Anticommuting sets for the Ising model in a tilted field on an infinite chain with third-neighbour bonds

Each site has a spin ½ with Pauli matrices X, Y, Z, and a string is a product of these. H is the sum of h over all shifts of the site numbers. Enclose the ground-state energy per site, e₀, for
  (a) h = −2Z₁Z₂ − Z₁Z₄ − 3X₁ − 2Z₁
  (b) h = −Z₁Z₂ − Z₁Z₄ − 3X₁ − 2Z₁
  (c) h = −3Z₁Z₂ − 2Z₁Z₄ − X₁ − Z₁

Bounds are rounded outwards (lower ones down, upper ones up). Percentages come from the rounded numbers as printed.

(a) Giving each term its own lowest eigenvalue, e₀ ≥ −8. After averaging the state over shifts, a string and its shifts have the same mean. These terms anticommute:
  Z₁Z₂ with X₁, X₂
  Z₁Z₄ with X₁, X₄
  X₁ with Z₁
A sum Σ aP of mutually anticommuting strings squares to Σ a², so it is at least −√(Σ a²). Splitting the terms into such groups,
  −3X₁ − 2Z₁ ≥ −√(9 + 4) = −√13
  −2Z₁Z₂ − Z₁Z₄ ≥ −3 (term by term)
and e₀ ≥ −3 − √13 ≥ −6.6056.

Putting a = ⟨P⟩ gives Σ⟨P⟩² ≤ 1 on any such set. These inequalities can be added with weights, even where the sets overlap. The weighted sets
  2 × {X₁, Z₁}
  2 × {Z₁Z₂, X₁}
  1 × {Z₁Z₄, X₁}
add up to 2⟨Z₁Z₂⟩² + ⟨Z₁Z₄⟩² + 5⟨X₁⟩² + 2⟨Z₁⟩² ≤ 5. By Cauchy–Schwarz, with each squared coupling divided by its coefficient in that sum,
  ⟨h⟩² ≤ 5·(4/2 + 1 + 9/5 + 4/2) = 34,
so e₀ ≥ −√34 ≥ −5.8310.

For an upper bound, take these blocks side by side (unnormalized, with Z = 1 on ↑), repeated every two sites:
  5|↑⟩ + |↓⟩ on site 1, with ⟨X₁⟩ = 5/13, ⟨Z₁⟩ = 12/13
  5|↑⟩ + |↓⟩ on site 2, with ⟨X₂⟩ = 5/13, ⟨Z₂⟩ = 12/13
A term's mean is the product of its parts' means in the blocks. The terms of h and of its shift by 1 give e₀ ≤ [−2·(12/13)·(12/13) − (12/13)·(12/13) − 3·(5/13) − 2·(12/13) − 2·(12/13)·(12/13) − (12/13)·(12/13) − 3·(5/13) − 2·(12/13)]/2 = −939/169 ≤ −5.5562.

Hence −5.8310 ≤ e₀ ≤ −5.5562, a gap of 4.9% of the trial energy's depth below the spectrum's mean (at 0). A ring of 12 sites gives −5.561 (uncertified).

(b) Term by term, e₀ ≥ −7. Grouping the terms,
  −3X₁ − 2Z₁ ≥ −√(9 + 4) = −√13
  −Z₁Z₂ − Z₁Z₄ ≥ −2 (term by term)
and e₀ ≥ −2 − √13 ≥ −5.6056.

The weighted sets
  2 × {X₁, Z₁}
  1 × {Z₁Z₂, X₁}
  1 × {Z₁Z₄, X₁}
add up to ⟨Z₁Z₂⟩² + ⟨Z₁Z₄⟩² + 4⟨X₁⟩² + 2⟨Z₁⟩² ≤ 4. By Cauchy–Schwarz,
  ⟨h⟩² ≤ 4·(1 + 1 + 9/4 + 4/2) = 25,
so e₀ ≥ −5.

For an upper bound, take these blocks side by side, repeated every two sites:
  4|↑⟩ + |↓⟩ on site 1, with ⟨X₁⟩ = 8/17, ⟨Z₁⟩ = 15/17
  4|↑⟩ + |↓⟩ on site 2, with ⟨X₂⟩ = 8/17, ⟨Z₂⟩ = 15/17
The terms of h and of its shift by 1 give e₀ ≤ [−(15/17)·(15/17) − (15/17)·(15/17) − 3·(8/17) − 2·(15/17) − (15/17)·(15/17) − (15/17)·(15/17) − 3·(8/17) − 2·(15/17)]/2 = −1368/289 ≤ −4.7335.

Hence −5 ≤ e₀ ≤ −4.7335, a gap of 5.6% of the trial energy's depth below the spectrum's mean (at 0). A ring of 12 sites gives −4.739.

(c) Term by term, e₀ ≥ −7. Grouping the terms,
  −X₁ − 3Z₁Z₂ ≥ −√(1 + 9) = −√10
  −Z₁ − 2Z₁Z₄ ≥ −3 (term by term)
and e₀ ≥ −3 − √10 ≥ −6.1623.

The weighted sets
  1 × {X₁, Z₁}
  3 × {Z₁Z₂, X₁}
  2 × {Z₁Z₄, X₁}
add up to 3⟨Z₁Z₂⟩² + 2⟨Z₁Z₄⟩² + 6⟨X₁⟩² + ⟨Z₁⟩² ≤ 6. By Cauchy–Schwarz,
  ⟨h⟩² ≤ 6·(9/3 + 4/2 + 1/6 + 1) = 37,
so e₀ ≥ −√37 ≥ −6.0828.

For an upper bound, take the state with Z₁ = Z₂ = 1, repeated every two sites. Only products of the fixed strings have nonzero means, so ⟨Z₁Z₂⟩ = ⟨Z₁Z₄⟩ = ⟨Z₂Z₃⟩ = ⟨Z₂Z₅⟩ = 1, ⟨X₁⟩ = ⟨X₂⟩ = 0. The terms of h and of its shift by 1 give e₀ ≤ [−3 − 2 − 1 − 3 − 2 − 1]/2 = −6.

Hence −6.0828 ≤ e₀ ≤ −6, a gap of 1.4% of the trial energy's depth below the spectrum's mean (at 0). A ring of 12 sites gives −6.045.